Order of two Bloch levels at X in an orthorhombic lattice with space group Pnma

A particle in the infinite continuum has H = −∇² + V, with

V = 2 C₁ + 1.5 C₂ + 0.8 C₃
C₁ = sin y sin z
C₂ = cos x cos z
C₃ = sin 2x sin z

The coordinates are the phases bᵢ·r of the cell's reciprocal basis, so ∇² = ∂x² + 0.75∂y² + 1.25∂z², with energies in units of ħ²b₁²/2m. Reciprocal vectors G = (h, j, l) have integer entries, and |G|² = h² + 0.75j² + 1.25l².

At Bloch vector k = (1/2, 0, 0), sector A is odd under (x, y, z) → (−x + π, y + π, z + π) and (x, −y + π, z). Sector B is even under (x, −y + π, z), and odd under (−x + π, y + π, z + π). Bound their lowest levels, E_A and E_B, and Δ = E_B − E_A.

Bounds are rounded outwards (lower ones down, upper ones up). Percentages, and bounds on Δ for this V, come from the printed numbers.

Term by term V ≥ −(2×1 + 1.5×1 + 0.8×1) = −4.3, and subdividing the cell proves V ≥ v = −3.02.

Sector A has symmetrized waves of kinetic energy 1, 2.25, 2.25, …, of which 17 are needed.

function | kinetic energy t | mean square
f₁ = cos(x/2) cos y + sin(x/2) cos y | 1 | 1/2
f₂ = cos(x/2 + z) cos y − sin(x/2 − z) cos y | 2.25 | 1/2
f₃ = sin(x/2 + z) cos y − cos(x/2 − z) cos y | 2.25 | 1/2
f₄ = cos(3x/2) cos y − sin(3x/2) cos y | 3 | 1/2
f₅ = cos(x/2) sin 2y − sin(x/2) sin 2y | 3.25 | 1/2
f₆ = cos(3x/2 + z) cos y + sin(3x/2 − z) cos y | 4.25 | 1/2
f₇ = sin(3x/2 + z) cos y + cos(3x/2 − z) cos y | 4.25 | 1/2
f₈ = sin(x/2 + z) sin 2y + cos(x/2 − z) sin 2y | 4.5 | 1/2
f₉ = cos(x/2 + z) sin 2y + sin(x/2 − z) sin 2y | 4.5 | 1/2
f₁₀ = sin(x/2 + 2z) cos y + cos(x/2 − 2z) cos y | 6 | 1/2
f₁₁ = cos(5x/2) cos y + sin(5x/2) cos y | 7 | 1/2
f₁₂ = cos(3x/2 + 2z) cos y − sin(3x/2 − 2z) cos y | 8 | 1/2
f₁₃ = sin(3x/2 + 2z) cos y − cos(3x/2 − 2z) cos y | 8 | 1/2
f₁₄ = cos(5x/2 + z) cos y − sin(5x/2 − z) cos y | 8.25 | 1/2
f₁₅ = sin(5x/2 + z) cos y − cos(5x/2 − z) cos y | 8.25 | 1/2
f₁₆ = sin(x/2 + 2z) sin 2y − cos(x/2 − 2z) sin 2y | 8.25 | 1/2
f₁₇ = cos(5x/2 + 2z) cos y + sin(5x/2 − 2z) cos y | 12 | 1/2

C₁f₁ = (1/4) f₈ − (1/4) f₉
C₂f₁ = (1/4) f₂ − (1/4) f₃ + (1/4) f₆ + (1/4) f₇
C₃f₁ = −(1/4) f₆ + (1/4) f₇ − (1/4) f₁₄ − (1/4) f₁₅
Vf₁ = 0.375 f₂ − 0.375 f₃ + 0.175 f₆ + 0.575 f₇ + 0.5 f₈ − 0.5 f₉ − 0.2 f₁₄ − 0.2 f₁₅
C₁f₂ = (1/4) f₅ + (1/4) f₁₆
C₂f₂ = (1/4) f₁ + (1/4) f₄ + (1/4) f₁₀ + (1/4) f₁₂
C₃f₂ = −(1/4) f₄ + (1/4) f₁₁ − (1/4) f₁₃ − (1/4) f₁₇
Vf₂ = 0.375 f₁ + 0.175 f₄ + 0.5 f₅ + 0.375 f₁₀ + 0.2 f₁₁ + 0.375 f₁₂ − 0.2 f₁₃ + 0.5 f₁₆ − 0.2 f₁₇

So f₁ has energy θ = 1, and squared couplings (after normalization) w₂ = 0.375² = 0.140625, w₃ = 0.375² = 0.140625, w₆ = 0.175² = 0.030625, w₇ = 0.575² = 0.330625, w₈ = 0.5² = 0.25, w₉ = 0.5² = 0.25, w₁₄ = 0.2² = 0.04 and w₁₅ = 0.2² = 0.04. Orthogonal to f₁ and f₂, H ≥ t + v ≥ 2.25 − 3.02 = −0.77. So E = −0.87 is a lower bound if the Schur complement of H − E on f₁ and f₂ is nonnegative. Each other function lowers that by at most the product of its couplings over t + v − E, which leaves 1/2 × [[a, b], [b, c]], with
a = 1.87 − 0.140625/0.1 − 0.36125/2.1 − 0.5/2.35 − 0.08/6.1 ≥ 0.065
c = 3.12 − 0.030625/0.85 − 0.25/1.1 − 0.140625/3.85 − 0.04/4.85 − 0.180625/5.85 − 0.25/6.1 − 0.04/9.85 ≥ 2.736
b = 0.375
As a > 0 and ac ≥ b², E_A ≥ −0.87. From above, f₁ + u f₂ has energy (1 + 0.75 u + 2.25 u²)/(1 + u²), and u = −0.28 gives E_A ≤ 0.90.

Sector B starts at t = 0.25, 1, 1.5, …, of which 19 are needed.

function | t | mean square
g₁ = cos(x/2) − sin(x/2) | 0.25 | 1
g₂ = cos(x/2) sin y + sin(x/2) sin y | 1 | 1/2
g₃ = cos(x/2 + z) + sin(x/2 − z) | 1.5 | 1
g₄ = sin(x/2 + z) + cos(x/2 − z) | 1.5 | 1
g₅ = sin(x/2 + z) sin y − cos(x/2 − z) sin y | 2.25 | 1/2
g₆ = cos(x/2 + z) sin y − sin(x/2 − z) sin y | 2.25 | 1/2
g₇ = cos(3x/2) sin y − sin(3x/2) sin y | 3 | 1/2
g₈ = cos(x/2) cos 2y − sin(x/2) cos 2y | 3.25 | 1/2
g₉ = cos(3x/2 + z) − sin(3x/2 − z) | 3.5 | 1
g₁₀ = sin(3x/2 + z) − cos(3x/2 − z) | 3.5 | 1
g₁₁ = cos(x/2 + 2z) − sin(x/2 − 2z) | 5.25 | 1
g₁₂ = cos(x/2 + 2z) sin y + sin(x/2 − 2z) sin y | 6 | 1/2
g₁₃ = cos(5x/2) sin y + sin(5x/2) sin y | 7 | 1/2
g₁₄ = cos(5x/2 + z) + sin(5x/2 − z) | 7.5 | 1
g₁₅ = sin(5x/2 + z) + cos(5x/2 − z) | 7.5 | 1
g₁₆ = sin(3x/2 + 2z) sin y − cos(3x/2 − 2z) sin y | 8 | 1/2
g₁₇ = cos(3x/2 + 2z) sin y − sin(3x/2 − 2z) sin y | 8 | 1/2
g₁₈ = cos(x/2 + 2z) cos 2y − sin(x/2 − 2z) cos 2y | 8.25 | 1/2
g₁₉ = sin(5x/2 + 2z) sin y + cos(5x/2 − 2z) sin y | 12 | 1/2

C₁g₁ = (1/2) g₅ + (1/2) g₆
C₂g₁ = (1/4) g₃ + (1/4) g₄ + (1/4) g₉ − (1/4) g₁₀
C₃g₁ = −(1/4) g₉ − (1/4) g₁₀ − (1/4) g₁₄ + (1/4) g₁₅
Vg₁ = 0.375 g₃ + 0.375 g₄ + g₅ + g₆ + 0.175 g₉ − 0.575 g₁₀ − 0.2 g₁₄ + 0.2 g₁₅
C₁g₅ = (1/4) g₁ − (1/4) g₈ − (1/4) g₁₁ + (1/4) g₁₈
C₂g₅ = −(1/4) g₂ − (1/4) g₇ − (1/4) g₁₂ + (1/4) g₁₆
C₃g₅ = −(1/4) g₇ + (1/4) g₁₃ + (1/4) g₁₇ − (1/4) g₁₉
Vg₅ = 0.5 g₁ − 0.375 g₂ − 0.575 g₇ − 0.5 g₈ − 0.5 g₁₁ − 0.375 g₁₂ + 0.2 g₁₃ + 0.375 g₁₆ + 0.2 g₁₇ + 0.5 g₁₈ − 0.2 g₁₉

Here θ = 0.25, and w₃ = 0.375² = 0.140625, w₄ = 0.375² = 0.140625, w₅ = 1²/2 = 0.5, w₆ = 1²/2 = 0.5, w₉ = 0.175² = 0.030625, w₁₀ = 0.575² = 0.330625, w₁₄ = 0.2² = 0.04 and w₁₅ = 0.2² = 0.04. Keeping g₁ and g₅, with E = −2.07 below 1 − 3.02:
a = 2.32 − 0.28125/0.55 − 0.5/1.3 − 0.36125/2.55 − 0.08/6.55 ≥ 1.27
c = 2.16 − 0.0703125/0.05 − 0.1653125/2.05 − 0.125/2.3 − 0.25/4.3 − 0.0703125/5.05 − 0.02/6.05 − 0.0903125/7.05 − 0.125/7.3 − 0.02/11.05 ≥ 0.511
b = 0.5
As a > 0 and ac ≥ b², E_B ≥ −2.07. From above, g₁ + u g₅ has energy (0.25 + u + 1.125 u²)/(1 + 0.5 u²), and u = −0.45 gives E_B ≤ 0.03.

So far −2.97 ≤ Δ ≤ 0.9, which leaves the order open. Now let P project on a sector's n functions of least kinetic energy, listed above or not. Ritz's upper bound ignores the rest. Schur's lower bound keeps the couplings to them, but lowers V to −3.02 among them. Aronszajn's lowers W = V + 3.02 ≥ 0 to WP(PWP)⁻¹PW, and also bounds the second level, which Temple's inequality needs.

sector | n | Ritz (upper) | Schur | Aronszajn | Temple | (upper − best lower)/splitting | time
A | 1 | 1.00 | −0.95 | −0.84 | no bound | 181% | 5 ms
A | 3 | 0.81 | −0.23 | −0.08 | no bound | 87% | 4 ms
A | 7 | 0.71 | 0.29 | 0.34 | −0.29 | 36% | 5 ms
A | 16 | 0.584 | 0.547 | 0.549 | 0.401 | 3.4% | 6 ms
A | 36 | 0.56071 | 0.56002 | 0.56004 | 0.55312 | 0.066% | 8 ms
A | 80 | 0.560187 | 0.560149 | 0.560150 | 0.559560 | 0.0036% | 20 ms
A | 181 | 0.56015468 | 0.56015458 | 0.56015458 | 0.56015185 | 9.8×10⁻⁶% | 77 ms
B | 1 | 0.25 | −2.03 | −2.03 | no bound | 224% | 5 ms
B | 4 | 0.06 | −1.48 | −1.22 | no bound | 126% | 5 ms
B | 9 | −0.32 | −0.69 | −0.62 | −10.08 | 29% | 6 ms
B | 20 | −0.428 | −0.470 | −0.467 | −1.117 | 3.8% | 7 ms
B | 45 | −0.4548 | −0.4580 | −0.4579 | −0.5401 | 0.30% | 12 ms
B | 100 | −0.457269 | −0.457297 | −0.457297 | −0.458784 | 0.0028% | 30 ms
B | 229 | −0.45729394 | −0.45729405 | −0.45729405 | −0.45730329 | 1.1×10⁻⁵% | 0.1 s

Hence −1.01744873 ≤ Δ ≤ −1.01744852, and B is lower. Among all the levels at this k (uncertified), E_A is shared by bands 5 and 6 and E_B is shared by bands 1 and 2.

First-order perturbation theory gives Δ = −0.75. Second order gives 1 − 0.28125/1.25 − 0.36125/3.25 − 0.5/3.5 − 0.08/7.25 ≈ 0.510 for A, which is provably too low, by about 4.9% of |Δ|. For B it gives 0.25 − 0.28125/1.25 − 1/2 − 0.36125/3.25 − 0.08/7.25 ≈ −0.597, which is provably too low, by about 14% of |Δ|.

By Hellmann–Feynman, ⟨C⟩ is a level's slope in that term's amplitude. Every term has mean 0 in f₁ and g₁. The means in the converged states are uncertified, and the last column is proved.

term | mean in state A | in state B | Δ without the term
C₁ | −0.12 | −0.37 | [−0.751, −0.749]
C₂ | −0.33 | −0.27 | [−1.08, −1.07]
C₃ | −0.08 | −0.10 | [−1.01, −1.00]